Six pairs in 12 random-matrix levels, with a repulsion that is offset near the Fermi level

A grain has 12 twofold levels at ε₁, …, ε₁₂ = 0, 1.9, 3, 3.6, 4.1, 5.8, 6.1, 7, 7.8, 9, 9.8, 11. With b_i† creating a pair in level i and n_i = b_i†b_i = 0 or 1, H = Σ 2ε_i n_i − Σ G_ij b_i†b_j, where G_ij = 0.2 if both i and j lie in 5…8, and −0.2 otherwise. Bound the lowest energy E of 12 electrons that are all paired (924 states).

Bounds are rounded outwards (lower ones down, upper ones up). Gaps come from the printed numbers.

The best single filling of six levels gives E ≤ 36.8 + 0.4 = 37.2. Second-order perturbation theory lowers that by 0.2²/0.6 + 0.2²/2.4 + 0.2²/4 + 0.2²/4.4 + … (36 terms) ≈ 0.228, to 36.972, which the bounds below show to be over E. ⟨H⟩ is linear in the positive matrix P_ij = ⟨b_i†b_j⟩ of trace 6, and a single pair's energies are ≥ 0.16, 3.95, 6.13, 7.30, …, so E ≥ 6·0.16 = 0.96. Yang's cap of 6·7/12 = 7/2 on P's eigenvalues gives E ≥ (7/2)·0.16 + (5/2)·3.95 ≥ 10.43.

Projected BCS gives E ≤ 37.0017 and diagonalization gives E ≤ 36.9322, a gain of 0.2678 on the single filling, and gaps are shares of that. Minimizing ⟨H⟩ under more and more conditions that every state obeys (⪰ 0 marks a Gram matrix) gives lower bounds:
(1) P ⪰ 0, ⟨n_i⟩ ≤ 1 and Σ⟨n_i⟩ = 6 (78 moments, 30 ms): E ≥ 34.4304, gap 934%. This optimum has |P(5,6)| = 0.79, above √((1 − ⟨n₅⟩)(1 − ⟨n₆⟩)) = √((1 − 1.00)(1 − 0.63)), which (2) forbids.
(2) Holes, ⟨b_i b_j†⟩ ⪰ 0 (78 moments, 30 ms): E ≥ 36.9254, gap 2.5%.
(3) Positive density matrices for all 66 sets of two levels (144 moments, 0.2 s): E ≥ 36.9254, no gain to these digits.
(4) ⟨n_i n_j⟩ ⪰ 0 and Σ_j ⟨n_i n_j⟩ = 6⟨n_i⟩ (144 moments, 0.2 s): E ≥ 36.9261, gap 2.3%. This optimum violates (5), with the eigenvalue −0.0092 at k = 7.
(5) The 24 matrices ⟨m b_i†b_j + (1 − m) b_j b_i†⟩ ⪰ 0, with m = n_k or 1 − n_k and i, j ≠ k (144 moments, 0.3 s): E ≥ 36.9298, gap 0.90%.
(6) Both halves of (5) separately, with Σ_(k≠i,j) ⟨n_k b_i†b_j⟩ = 5 P_ij for i ≠ j (804 moments, 0.8 s): E ≥ 36.9306, gap 0.60%.
At (5), dropping (2) gives 36.9113, (3) gives 36.9254 and (4) gives 36.9298.

Some of the moments at some of these optima (uncertified), beside the trial states':
optimum | (1) | (2) | (4) | (6) | projected BCS | diagonalization
⟨n₁⟩ | 1.00 | 1.00 | 1.00 | 1.00 | 1.00 | 1.00
⟨n₃⟩ | 1.00 | 1.00 | 1.00 | 1.00 | 1.00 | 1.00
⟨n₄⟩ | 1.00 | 0.99 | 0.99 | 1.00 | 1.00 | 1.00
⟨n₅⟩ | 1.00 | 0.99 | 0.99 | 0.99 | 0.99 | 0.99
⟨n₆⟩ | 0.63 | 0.84 | 0.85 | 0.85 | 0.85 | 0.85
⟨n₇⟩ | 0.30 | 0.15 | 0.14 | 0.14 | 0.14 | 0.14
⟨n₈⟩ | 0.08 | 0.02 | 0.02 | 0.02 | 0.02 | 0.02
⟨n₉⟩ | 0.00 | 0.005 | 0.01 | 0.005 | 0.003 | 0.005
⟨n₁₀⟩ | 0.00 | 0.002 | 0.002 | 0.002 | 0.001 | 0.002
⟨n₁₂⟩ | 0.00 | 0.001 | 0.001 | 0.001 | 0.0004 | 0.001
P(6,1) | −0.55 | −0.01 | −0.01 | −0.01 | −0.01 | −0.01
P(6,5) | 0.79 | 0.04 | 0.04 | 0.04 | 0.04 | 0.04
P(6,7) | 0.43 | 0.35 | 0.34 | 0.33 | 0.32 | 0.33
P(6,8) | 0.22 | 0.12 | 0.12 | 0.12 | 0.13 | 0.12
P(6,12) | 0.00 | −0.02 | −0.02 | −0.02 | −0.02 | −0.02
P's top eigenvalue | 3.71 | 1.11 | 1.10 | 1.10 | 1.10 | 1.09

In all, E is 36.9306 to 36.9322, with the lower bound from step (6), whose own certificate isn't printed. Other sectors are bounded by separate runs of step (6) and of the trial states. A single electron added to level 7 blocks it and brings ε = 6.1, for an energy of 43.1745 to 43.1748, while 6 pairs have 36.9306 to 36.9322 and 7 have 49.0103 to 49.0113. The first minus the mean of the other two, an odd–even difference, is 0.2027 to 0.2044, so an unpaired electron in this level costs energy.